Magnetization steps of spins 1/2 on an 11-site fragment of the face-centred cubic lattice

All 11 sites have spin s = 1/2. H = Σ J Sᵢ·Sⱼ over 16 bonds:
J = 1 on 1–2, 1–3, 2–3, 2–5, 3–4, 3–5, 3–6, 4–6, 6–8, 6–9, 7–9, 7–10, 8–9, 9–10, 9–11, 10–11
Bound the lowest energy E(S) of each total spin. With M the total Sᶻ, which M are provably the ground state's in H − hM?

Bounds on E(S) are rounded outwards (lower ones down, upper ones up), and the largest ε is rounded up. Gaps, steps and percentages come from the printed numbers.

The polarized state has E(11/2) = 16×0.25 = 4. A magnon Σ uᵢS⁻ᵢ lowers this by ε if εuᵢ = Σⱼ J sⱼ(uᵢ − uⱼ). Here Σⱼ J sⱼ is 1 on {1,4,5,7,8,11}, 1.5 on {2,10}, 2.5 on {3,9} and 2 on {6}, which leads to ε(ε − 1)²(ε − 2)²(ε³ − 4ε² + (13/4)ε − 3/8)(ε³ − 6ε² + (41/4)ε − 33/8) = 0. The largest ε is the top root of ε³ − 6ε² + (41/4)ε − 33/8, just under 3.1989. Magnons are bosons whose hard cores and SᶻSᶻ repulsion (J > 0) only raise the energy, so E(11/2 − k) ≥ 4 − 3.1989k, and ε is the saturation field.

For S = 7/2, split H − 2M into solvable pieces, whose minima add up to a lower bound. S(A) sums the spins on the sites A, and a ⊗ b → c gives the sizes of two spins and of their sum. M′ is a piece's own M:
  0.1 S₁·S₂ − 0.1M′ is least at 1/2 ⊗ 1/2 → 0: 0.1×(−0.75) − 0.1×0 = −0.075; likewise S₂·S₅, S₇·S₁₀ and S₁₀·S₁₁
  0.6 S₂·S(1,5) − 0.9M′ is least at 1/2 ⊗ 1 → 1/2: 0.6×(−1) − 0.9×(1/2) = −1.05; likewise S₁₀·S(7,11)
  0.3 S₃·S(1,4,5) − 0.55M′ is least at 1/2 ⊗ 3/2 → 1: 0.3×(−1.25) − 0.55×1 = −0.925; likewise S₉·S(7,8,11)
  0.1 S₃·S(1,2,5,6) is least at 1/2 ⊗ 2 → 3/2: 0.1×(−1.5) = −0.15; likewise S₉·S(6,7,10,11)
  0.3 S₃·S(1,2,4,5,6) is least at 1/2 ⊗ 5/2 → 2: 0.3×(−1.75) = −0.525; likewise S₉·S(6,7,8,10,11)
  0.2 S₆·S(3,9) is least at 1/2 ⊗ 1 → 1/2: 0.2×(−1) = −0.2
  0.6 S₆·S(4,8) − 0.9M′ is least at 1/2 ⊗ 1 → 1/2: 0.6×(−1) − 0.9×(1/2) = −1.05
  0.15 S(1,2,3)² − 0.45M′ is least at spin 1/2: 0.15×0.75 − 0.45×(1/2) = −0.1125; likewise S(2,3,5)², S(7,9,10)² and S(9,10,11)²
  0.2 S(3,4,6)² − 0.55M′ is least at spin 1/2: 0.2×0.75 − 0.55×(1/2) = −0.125; likewise S(6,8,9)²
Bonds in several pieces get their full J: 0.6 + 0.3 + 0.1 = 1 on 1–2; 3×0.3 + 0.1 = 1 on 1–3, 2–3; 0.4 + 2×0.3 = 1 on 3–4; 0.4 + 0.3 + 0.2 + 0.1 = 1 on 3–6; 0.6 + 0.4 = 1 on 4–6 (and bonds equivalent by symmetry). The pieces' fields total 0.9 + 0.55 + 0.45 + 0.1 = 2 on 1, 5, 7, 11; 0.9 + 2×0.45 + 2×0.1 = 2 on 2, 10; 2×0.55 + 2×0.45 = 2 on 3, 9; 0.9 + 2×0.55 = 2 on 4, 6, 8. Subtract the squares' s(s+1) terms, 2.25. The sum is −4×0.075 − 2×1.05 − 2×0.925 − 2×0.15 − 2×0.525 − 0.2 − 1.05 − 4×0.1125 − 2×0.125 − 2.25 = −9.8, so at M = S, E(S) ≥ −9.8 + 2S.

A moment bound minimizes ⟨H⟩ requiring only ⟨O†O⟩ ≥ 0 for spin polynomials O of a given degree (at degree 3, scalars and vectors on connected sites), and that S² acts as S(S+1) in the moments used. From degree 2 it also uses two facts about a sector's lowest state: ⟨[H, Sᵢ·Sⱼ×Sₖ]⟩ = 0, and ⟨[O, [H, O]]⟩ ≥ 0 for O = Σ c Sᵢ·Sⱼ. At S = 7/2 the sizes are 21 (<0.1 s), 277 (0.3 s) and 644 (0.7 s) moments. Certified bounds on E(S), with the pieces retuned for each S:
S | multiplets | magnons ≥ | pieces ≥ | degree 1 ≥ | degree 2 ≥ | degree 3 ≥ | trial ≤
9/2 | 10 | 0.801 | 0.541 | −4.592 | 0.801 | 0.801 | 0.802
7/2 | 44 | −2.398 | −2.780 | −5.650 | −2.011 | −2.009 | −2.008
5/2 | 110 | −5.597 | −4.313 | −6.362 | −3.116 | −3.040 | −3.019
3/2 | 165 | −8.796 | −4.800 | −6.715 | −4.092 | −4.027 | −4.026
1/2 | 132 | −11.995 | −5.000 | −6.751 | −4.681 | −4.674 | −4.673

Relative to the spectrum's width, about 4 + 4.673 = 8.673, the worst gaps to the trial energies are 84% for magnons (at S = 1/2), 15% for pieces (at S = 5/2), 62% for degree 1 (at S = 9/2), 1.1% for degree 2 (at S = 5/2) and 0.24% for degree 3 (at S = 5/2).

M = S is lowest wherever its trial energy − hS is below the lower bound − hS′ of every other spin S′. That proves these steps below saturation:
  M = 1/2 between h = 0 and −4.027 + 4.673 = 0.646
  M = 3/2 between h = −4.026 + 4.674 = 0.648 and −3.04 + 4.026 = 0.986
  M = 5/2 between h = −3.019 + 4.027 = 1.008 and −2.009 + 3.019 = 1.01
  M = 7/2 between h = −2.008 + 3.04 = 1.032 and 0.801 + 2.008 = 2.809
  M = 9/2 between h = 0.802 + 2.009 = 2.811 and 4 − 0.802 = 3.198
The widest of these, at 7/11 of the full M, spans 56% of the saturation field.